Kerr modes with pair creation on an infinite decorated chain of three sites per cell

The a are boson annihilation operators, with no limit on the numbers n = a†a. H is the sum of h over all shifts of the site numbers by multiples of 3. Enclose the ground-state energy per cell, e₀, for
  (a) h = 2a₁†a₁ + 6a₂†a₂ + 2a₃†a₃ + a₁†²a₁² + a₂†²a₂² + a₃†²a₃² − (12a₁ + 4a₂ + 12a₃ + 2a₁a₃ + 2a₁a₄ + 3a₂a₃ + h.c.)
  (b) h = a₁†a₁ + a₃†a₃ + 2a₁†²a₁² + 2a₂†²a₂² + 2a₃†²a₃² − (12a₁ + 12a₂ + 6a₃ + 4a₁a₃ + a₁a₄ + 2a₂a₃ + h.c.)
  (c) h = −8a₁†a₁ − 2a₂†a₂ − 8a₃†a₃ + a₁†²a₁² + a₂†²a₂² + a₃†²a₃² − (4a₁ + 12a₂ + 8a₃ + 6a₁a₃ + 2a₁a₄ + a₂a₃ + h.c.)
  (d) h = −8a₁†a₁ + 4a₂†a₂ + a₁†²a₁² + a₂†²a₂² + a₃†²a₃² − (4a₁ + 4a₂ + 12a₃ + 3a₁a₃ + 3a₁a₄ + 3a₂a₃ + h.c.)

Bounds are rounded outwards (lower ones down, upper ones up). Percentages come from the rounded numbers as printed.

(a) With |A|² = A†A, put each term that changes the n's into a square:
  2|a₁ − a₃†|² = 2 + 2a₁†a₁ + 2a₃†a₃ − (2a₁a₃ + h.c.)
  2|a₁ − a₄†|² = 2 + 2a₁†a₁ + 2a₄†a₄ − (2a₁a₄ + h.c.)
  (3/2)|2a₂ − a₃†|² = 3/2 + 6a₂†a₂ + (3/2)a₃†a₃ − (3a₂a₃ + h.c.)
  6|−2 + a₁|² = 24 + 6a₁†a₁ − (12a₁ + h.c.)
  (2/3)|−3 + 2a₂|² = 6 + (8/3)a₂†a₂ − (4a₂ + h.c.)
  6|−2 + a₃|² = 24 + 6a₃†a₃ − (12a₃ + h.c.)
Since a†²a² = n(n − 1), what is left, up to shifts, is −119/2 and a function of each whole number n:
  n₁(n₁ − 1) − 10n₁ ≥ −30, at n₁ = 5
  n₂(n₂ − 1) − (8/3)n₂ ≥ −10/3, at n₂ = 2
  n₃(n₃ − 1) − (15/2)n₃ ≥ −18, at n₃ = 4
The squares are nonnegative, so adding all this gives e₀ ≥ −665/6 ≥ −110.8334.

For an upper bound, take coherent states with α = (2, 1, 2) in every cell, which replace each a and a† by its α. Then ⟨h⟩ = 2·4 + 6 + 2·4 + 16 + 1 + 16 − 24·2 − 8 − 24·2 − 4·4 − 4·4 − 6·2 = −93.

Hence −110.8334 ≤ e₀ ≤ −93, a gap of 19% of the trial energy's depth below the vacuum (at 0).

(b) Take
  4|a₁ − a₃†|² = 4 + 4a₁†a₁ + 4a₃†a₃ − (4a₁a₃ + h.c.)
  |a₁ − a₄†|² = 1 + a₁†a₁ + a₄†a₄ − (a₁a₄ + h.c.)
  2|a₂ − a₃†|² = 2 + 2a₂†a₂ + 2a₃†a₃ − (2a₂a₃ + h.c.)
  6|−2 + a₁|² = 24 + 6a₁†a₁ − (12a₁ + h.c.)
  (4/5)|−5 + 3a₂|² = 20 + (36/5)a₂†a₂ − (12a₂ + h.c.)
  3|−2 + a₃|² = 12 + 3a₃†a₃ − (6a₃ + h.c.)
What is left, up to shifts, is −63 and
  2n₁(n₁ − 1) − 11n₁ ≥ −21, at n₁ = 3
  2n₂(n₂ − 1) − (46/5)n₂ ≥ −78/5, at n₂ = 3
  2n₃(n₃ − 1) − 8n₃ ≥ −12, at n₃ = 2
So e₀ ≥ −558/5 = −111.6.

For an upper bound, take coherent states with α = (1.8, 1.6, 1.6) in every cell. Then ⟨h⟩ = 3.24 + 2.56 + 2·10.4976 + 2·6.5536 + 2·6.5536 − 24·1.8 − 24·1.6 − 12·1.6 − 8·2.88 − 2·3.24 − 4·2.56 = −87.5504.

Hence −111.6 ≤ e₀ ≤ −87.5504, a gap of 27% of the trial energy's depth below the vacuum (at 0).

(c) Take
  6|a₁ − a₃†|² = 6 + 6a₁†a₁ + 6a₃†a₃ − (6a₁a₃ + h.c.)
  2|a₁ − a₄†|² = 2 + 2a₁†a₁ + 2a₄†a₄ − (2a₁a₄ + h.c.)
  (1/6)|3a₂ − 2a₃†|² = 2/3 + (3/2)a₂†a₂ + (2/3)a₃†a₃ − (a₂a₃ + h.c.)
  (4/3)|−3 + a₁|² = 12 + (4/3)a₁†a₁ − (4a₁ + h.c.)
  6|−2 + a₂|² = 24 + 6a₂†a₂ − (12a₂ + h.c.)
  (8/3)|−3 + a₃|² = 24 + (8/3)a₃†a₃ − (8a₃ + h.c.)
What is left, up to shifts, is −206/3 and
  n₁(n₁ − 1) − (58/3)n₁ ≥ −310/3, at n₁ = 10
  n₂(n₂ − 1) − (19/2)n₂ ≥ −55/2, at n₂ = 5
  n₃(n₃ − 1) − (52/3)n₃ ≥ −84, at n₃ = 9
So e₀ ≥ −567/2 = −283.5.

For an upper bound, take coherent states with α = (3, 2, 3) in every cell. Then ⟨h⟩ = −8·9 − 2·4 − 8·9 + 81 + 16 + 81 − 8·3 − 24·2 − 16·3 − 12·9 − 4·9 − 2·6 = −250.

Hence −283.5 ≤ e₀ ≤ −250, a gap of 13% of the trial energy's depth below the vacuum (at 0).

(d) Take
  (3/20)|4a₁ − 5a₃†|² = 15/4 + (12/5)a₁†a₁ + (15/4)a₃†a₃ − (3a₁a₃ + h.c.)
  3|a₁ − a₄†|² = 3 + 3a₁†a₁ + 3a₄†a₄ − (3a₁a₄ + h.c.)
  (1/2)|3a₂ − 2a₃†|² = 2 + (9/2)a₂†a₂ + 2a₃†a₃ − (3a₂a₃ + h.c.)
  (4/3)|−3 + a₁|² = 12 + (4/3)a₁†a₁ − (4a₁ + h.c.)
  (2/3)|−3 + 2a₂|² = 6 + (8/3)a₂†a₂ − (4a₂ + h.c.)
  (6/5)|−5 + 2a₃|² = 30 + (24/5)a₃†a₃ − (12a₃ + h.c.)
What is left, up to shifts, is −227/4 and
  n₁(n₁ − 1) − (266/15)n₁ ≥ −438/5, at n₁ = 9
  n₂(n₂ − 1) − (19/6)n₂ ≥ −13/3, at n₂ = 2
  n₃(n₃ − 1) − (211/20)n₃ ≥ −333/10, at n₃ = 6
So e₀ ≥ −181.9834.

For an upper bound, take coherent states with α = (3, 1.5, 2.5) in every cell. Then ⟨h⟩ = −8·9 + 4·2.25 + 81 + 5.0625 + 39.0625 − 8·3 − 8·1.5 − 24·2.5 − 6·7.5 − 6·9 − 6·3.75 = −155.375.

Hence −181.9834 ≤ e₀ ≤ −155.375, a gap of 17% of the trial energy's depth below the vacuum (at 0).